A one-dimensional cluster ABCD with contact forces

The real line holds one particle A of mass 1, one particle B of mass 1, one particle C of mass 1 and one particle D of mass 9. H = Σpᵢ²/2mᵢ + Σgᵢⱼδ(xᵢ − xⱼ) over six pairs (ħ = 1), where g(AB) = −3, g(AC) = −1, g(AD) = 1, g(BC) = −1, g(BD) = 0 and g(CD) = −2. Is ABCD stable, and where is the bottom E of its spectrum?

Decimal bounds, including those on the margin of stability, are rounded outwards (lower ones down, upper ones up). Percentages come from the printed bounds.

A pair of reduced mass μ has the cusp exp(−κ|x|), with κ = −μg: κ(AB) = 3 × 1/2 = 3/2, κ(AC) = 1 × 1/2 = 1/2, κ(AD) = −1 × 9/10 = −9/10, κ(BC) = 1 × 1/2 = 1/2, κ(BD) = 0 × 9/10 = 0 and κ(CD) = 2 × 9/10 = 9/5. So AB is bound at −½ × 3/2 × 3 = −9/4, AC is bound at −½ × 1/2 × 1 = −1/4, BC is bound at −½ × 1/2 × 1 = −1/4 and CD is bound at −½ × 9/5 × 2 = −9/5.

Hall–Post: the internal kinetic energy is the sum of the pairs' relative ones with weights (mᵢ + mⱼ)/12, and each weight divides that pair's energy. Dropping the AD repulsion leaves E ≥ −(9/4)/(1/6) − (1/4)/(1/6) − (1/4)/(1/6) − (9/5)/(5/6) = −933/50 = −18.6600.

Barta: E is at least the least Hψ/ψ of any positive ψ. The product ψ of the six cusps cancels every δ, and decays in each gap at the rate a = Σκ of the pairs spanning it. With vᵢ = −∂ᵢ ln ψ/mᵢ, the twelve orderings up to reflection have
ordering | a | v | Hψ/ψ = −Σ½mv² | probability
ABCD | 11/10, 1/10, 9/10 | −11/10, 1, −4/5, 1/10 | −147/100 | 0.4623
ABDC | 11/10, 1/10, 14/5 | −11/10, 1, −3/10, 14/5 | −543/100 | 0.1486
ACBD | 11/10, 29/10, 9/10 | −11/10, −9/5, 2, 1/10 | −427/100 | 0.0159
ACDB | 11/10, 29/10, 2 | −11/10, −9/5, 1/10, 2 | −427/100 | 0.0072
ADBC | 11/10, 19/5, 14/5 | −11/10, −3/10, 1, 14/5 | −543/100 | 0.0039
ADCB | 11/10, 19/5, 2 | −11/10, −3/10, 9/5, 2 | −463/100 | 0.0055
BACD | 2, 1/10, 9/10 | −2, 19/10, −4/5, 1/10 | −417/100 | 0.2543
BADC | 2, 1/10, 14/5 | −2, 19/10, −3/10, 14/5 | −813/100 | 0.0817
BCAD | 2, 19/5, 9/10 | −2, −9/5, 29/10, 1/10 | −787/100 | 0.0067
BDAC | 2, 29/10, 14/5 | −2, −1/10, 1/10, 14/5 | −597/100 | 0.0028
CABD | 14/5, 29/10, 9/10 | −14/5, −1/10, 2, 1/10 | −597/100 | 0.0063
CBAD | 14/5, 19/5, 9/10 | −14/5, −1, 29/10, 1/10 | −867/100 | 0.0048
The least value, in CBAD, proves E ≥ −867/100 = −8.6700. The probabilities go as 1/Πa, and averaging with their unrounded values gives E ≤ −3.5049.

The v need not be a gradient. Squaring ∂ᵢ + mᵢvᵢ proves E ≥ −max Σ½mv² whenever the separation speeds of two neighbours, before and after their exchange, add up to at least −2g: 6 for AB, 2 for AC, −2 for AD, 2 for BC, 0 for BD and 4 for CD. The optimum rounds to this, with v reversed and negated in mirror images.
ordering | v | Σ½mv²
ABCD | −2.68, 0.33, −1.13, 0.39 | 4.96855
ABDC | −1.68, 1.27, −0.21, 2.27 | 4.99255
ACBD | −1.83, −1.19, 2.27, 0.08 | 4.98775
ACDB | −1.25, −1.79, 0.08, 2.27 | 4.98855
ADBC | −0.73, −0.34, 1.14, 2.67 | 5.0009
ADCB | −0.82, −0.35, 1.78, 2.25 | 5.0029
BACD | −2.67, 0.32, −1.18, 0.39 | 4.9963
BADC | −1.62, 1.43, −0.23, 2.2 | 4.9927
BCAD | −1.66, −1.01, 2.49, 0.02 | 4.9897
BDAC | −2.21, 0.03, −0.31, 2.23 | 4.9806
CABD | −2.06, −0.7, 2.29, 0.05 | 5.0001
CBAD | −1.95, −0.6, 2.41, 0.02 | 4.9871
In BADC, for instance, BA has 3.05 + 2.95 = 6 with ABDC, AD has −1.66 − 0.34 = −2 with BDAC and DC has 2.43 + 1.57 = 4 with BACD. Hence E ≥ −5.0029.

For an upper bound, let the rate in a gap depend freely on the two groups that it separates: a = 1.8 for A–BCD, 2.1 for B–ACD, 2.4 for C–ABD, 2 for D–ABC, 0.97 for AB–CD, 3.4 for AC–BD and 3.8 for AD–BC.
ordering | probability | v | Σ½mv² | contacts Σga
ABCD | 0.1906 | −1.8, 0.83, −1.03, 2/9 | 2.717 | −5.4 − 0.97 − 4 = −10.37
ABDC | 0.1589 | −1.8, 0.83, −143/900, 2.4 | 4.958 | −5.4 − 4.8 = −10.2
ACBD | 0.0544 | −1.8, −1.6, 1.4, 2/9 | 4.102 | −1.8 − 3.4 = −5.2
ACDB | 0.0518 | −1.8, −1.6, 13/90, 2.1 | 5.199 | −1.8 − 6.8 = −8.6
ADBC | 0.0406 | −1.8, −2/9, 1.4, 2.4 | 5.702 | 1.8 − 2.4 = −0.6
ADCB | 0.0463 | −1.8, −2/9, 1.7, 2.1 | 5.492 | 1.8 − 7.6 − 2.1 = −7.9
BACD | 0.1634 | −2.1, 1.13, −1.03, 2/9 | 3.596 | −6.3 − 0.97 − 4 = −11.27
BADC | 0.1362 | −2.1, 1.13, −143/900, 2.4 | 5.837 | −6.3 + 0.97 − 4.8 = −10.13
BCAD | 0.0417 | −2.1, −1.7, 1.8, 2/9 | 5.492 | −2.1 − 3.8 + 2 = −3.9
BDAC | 0.0388 | −2.1, −13/90, 1, 2.4 | 5.679 | 3.4 − 2.4 = 1
CABD | 0.0408 | −2.4, −1, 1.4, 2/9 | 4.582 | −2.4 − 10.2 = −12.6
CBAD | 0.0365 | −2.4, −1.4, 1.8, 2/9 | 5.702 | −2.4 − 11.4 + 2 = −11.8
The unrounded entries give E ≤ −4.4944, and sums of 3, 8 and 24 such functions give −4.5634, −4.6035 and −4.6281 (1.3 s).

Against E ≤ −4.6281, relative gaps are 303% for Hall–Post, 87% for Barta and 7.8% for the unrounded v, whose bound is −4.9898 (30 ms). Dropping the AD repulsion lowers that to −5.449. Uncertified, the optimum's multipliers (and the trial state) give probability 0.171 (0.161) to ABDC, 0.111 (0.159) to ABCD and 0.111 (0.149) to BACD, the trial state's three likeliest orderings, while ⟨δ⟩ is 1.59 (1.53) for AB, 0.91 (0.76) for AC, 0.12 (0.49) for AD, 0.95 (0.82) for BC, 0.34 (0.65) for BD and 1.73 (1.78) for CD.

The same bound on the fragments gives thresholds of −81/20 for AB + CD, at least −3.2198 for D + ABC, at least −2.2501 for C + ABD, at least −2.2004 for A + BCD, at least −1.9853 for B + ACD, −1/4 for AC + BD and −1/4 for AD + BC. So ABCD is stable, by at least 0.5781 and at most 0.9398, against AB + CD.